An off-centre donor in a parabolic wire and a parallel magnetic field

The confinement has ω_x = 2 and ω_y = 2, and B = 2 lies along z. In effective atomic units and without spin, H = ½(p + A)² + 2(x − 0.5)² + 2y² − 1/r, with A = (−y, x, 0). Enclose E, the lowest level with even parity under z → −z, in the 3D continuum.

Bounds, including intermediate ones, are rounded outwards (lower ones down, upper ones up), and each ε up to which W ≥ 0 is proved is rounded down. Gaps and percentages come from the printed numbers.

Expanded, H = H₀ − 1/r with H₀ = ½p² + 2.5ρ² − 2x + L_z + 0.5, where ρ² = x² + y². Its normal modes have Ω⁴ − 12Ω² + 16 = 0, or Ω = 1.236 and 3.236, and motion along z is free. So its spectrum in the sector starts at E₀ ≈ 2.236.

By the diamagnetic inequality, 0.265(p + A)² − 1/r ≥ −0.5/0.53. The rest of H is at least 1.449, so E ≥ 0.505. Giving 0.23p² to the attraction puts its level n = 1 at −0.5/0.46. Then H₀ − 0.23p² has Ω⁴ − 7.4Ω² + 2.89 = 0, or Ω = 0.6432 and 2.643; and a classical minimum of −23/170, so it's at least 1.507. Together, E ≥ 0.420. From above, the trial function e^(−λr) with nℓ, m = 1s, 0 has ⟨H⟩ = 0.5λ² − λ + 0.5 + 5/λ², and λ = 2.1 gives E ≤ 1.739.

To prove E ≥ ε, show that H − ε has no negative eigenvalue. For a share t of the kinetic energy, write H − ε = [t(p² + λ²)/2 − 1/r] + W. The bracket is diagonal in the Sturmians, which are Coulomb functions with the common exponent λ and ⟨1/r⟩ = 1. Its entries are tλn − 1, with n = radial nodes + ℓ + 1, so only the first few are negative. If W ≥ 0, then W ≥ WP(PWP)⁻¹PW for any projector P (Aronszajn), and with P on a few Sturmians that leaves a finite matrix. For one function φ, with w = ⟨s, Wφ⟩ on each Sturmian s, the determinant changes sign, so that one negative eigenvalue is lifted, if ⟨φ, Wφ⟩ + Σw²/(tλn − 1) < 0. Sturmians left out of a table have w = 0.

Take t = 0.3, λ = 2.5 and ε = 0.87. Then H₀ − 0.15p² has Ω⁴ − 9Ω² + 6.25 = 0, or Ω = 0.87083 and 2.8708; and a classical minimum of −0.06, so it's at least 1.8108. That is at least ε + tλ²/2 = 1.8075, so W ≥ 0. For the single Sturmian φ with nℓ, m = 1s, 0, which L_z annihilates,
  Wφ = [1.75/r − 3.495 + 2.5ρ² − 2x]φ.
The table has each operator's element between s and φ at λ = 1. By scaling, w is their sum with the weights −3.495/2.5 = −1.398, 2.5/2.5³ = 0.16 and −2/2.5² = −0.32, plus 1.75 for s = φ.
s (nℓ, m) | overlap | ρ² | x | w | tλn − 1 | w²/(tλn − 1)
1s, 0 | 1 | 2 | 0 | 0.6720 | −0.25 | −1.806
2s, 0 | −√2/2 | −3√2 | 0 | 0.3097 | 0.5 | 0.1918
2p, 1 | 0 | 0 | −1 | 0.3200 | 0.5 | 0.2048
2p, −1 | 0 | 0 | 1 | −0.3200 | 0.5 | 0.2048
3s, 0 | 0 | 2√3 | 0 | 0.5543 | 1.25 | 0.2458
3p, 1 | 0 | 0 | 1/2 | −0.1600 | 1.25 | 0.02048
3p, −1 | 0 | 0 | −1/2 | 0.1600 | 1.25 | 0.02048
3d, 0 | 0 | −√6 | 0 | −0.3919 | 1.25 | 0.1229
4s, 0 | 0 | −1 | 0 | −0.1600 | 2 | 0.01280
4d, 0 | 0 | 1 | 0 | 0.1600 | 2 | 0.01280
The last column and ⟨φ, Wφ⟩ = 0.6720 add up to −0.097 < 0. That lifts the bracket's only negative entry, so E ≥ 0.87.

Now P takes all Sturmians with n ≤ N. The upper bound is Rayleigh–Ritz's in the same shells, with its own λ, and both are checked in interval arithmetic.
N | functions | λ | t | lower | upper | gap/binding | seconds, given λ
1 | 1 | 2.6 | 0.28 | 0.88 | 1.74 | 0.75 | 0.03
2 | 4 | 3.5 | 0.17 | 0.95 | 1.34 | 0.34 | 0.03
3 | 10 | 3 | 0.207 | 1.017 | 1.21 | 0.17 | 0.05
5 | 35 | 4 | 0.124 | 1.074 | 1.112 | 0.033 | 0.08
7 | 84 | 4 | 0.123 | 1.0900 | 1.0974 | 0.0065 | 0.1
10 | 220 | 4 | 0.122 | 1.09368 | 1.09445 | 6.7e-4 | 0.6
14 | 560 | 4 | 0.122 | 1.094138 | 1.094190 | 4.6e-5 | 4
With E₀ ≈ 2.23606798, the binding energy obeys 1.141877 ≤ E₀ − E ≤ 1.141930, and relative gaps use its lower end. The earlier lower bounds fall short of the best upper one by 52% (diamagnetic inequality), 59% (shared kinetic energy) and 20% (one-function projection).

Keeping only the lowest angular momenta, at N = 10 and the same λ, with t searched afresh:
max ℓ | its weight in ψ at N = 14 (uncertified) | lower | upper
0 | 0.8155 | 0.86 | 1.54
1 | 0.1215 | 1.014 | 1.24
2 | 0.0451 | 1.062 | 1.149
3 | 0.0116 | 1.081 | 1.115
4 | 0.0038 | 1.0868 | 1.1041

At N = 10 and λ = 4, a small t leaves more Sturmians with tλn < 1, and a large t makes W ≥ 0 fail sooner:
t | 1/(tλ) | W ≥ 0 is proved up to ε = | lower
0.01 | 25.0 | 2.143 | none found
0.03 | 8.33 | 1.958 | 1.072
0.07 | 3.57 | 1.586 | 1.0919
0.122 | 2.05 | 1.101 | 1.09368
0.24 | 1.04 | −0.014 | −0.02

The best Ritz function's moments (uncertified), with the first trial's in brackets, are ⟨1/r⟩ ≈ 1.56 (2.10), ⟨x²⟩ ≈ 0.308 (0.227), ⟨y²⟩ ≈ 0.186 (0.227), ⟨z²⟩ ≈ 0.517 (0.227), ⟨x⟩ ≈ 0.327 (0) and ⟨L_z⟩ ≈ −0.109 (0).

Varying B:
B | E₀ | binding at least | at most
0.7 | 2.030 | 1.1117 | 1.1119
1.4 | 2.119 | 1.1249 | 1.1251
2 | 2.236 | 1.1418 | 1.1420
2.8 | 2.441 | 1.1700 | 1.1704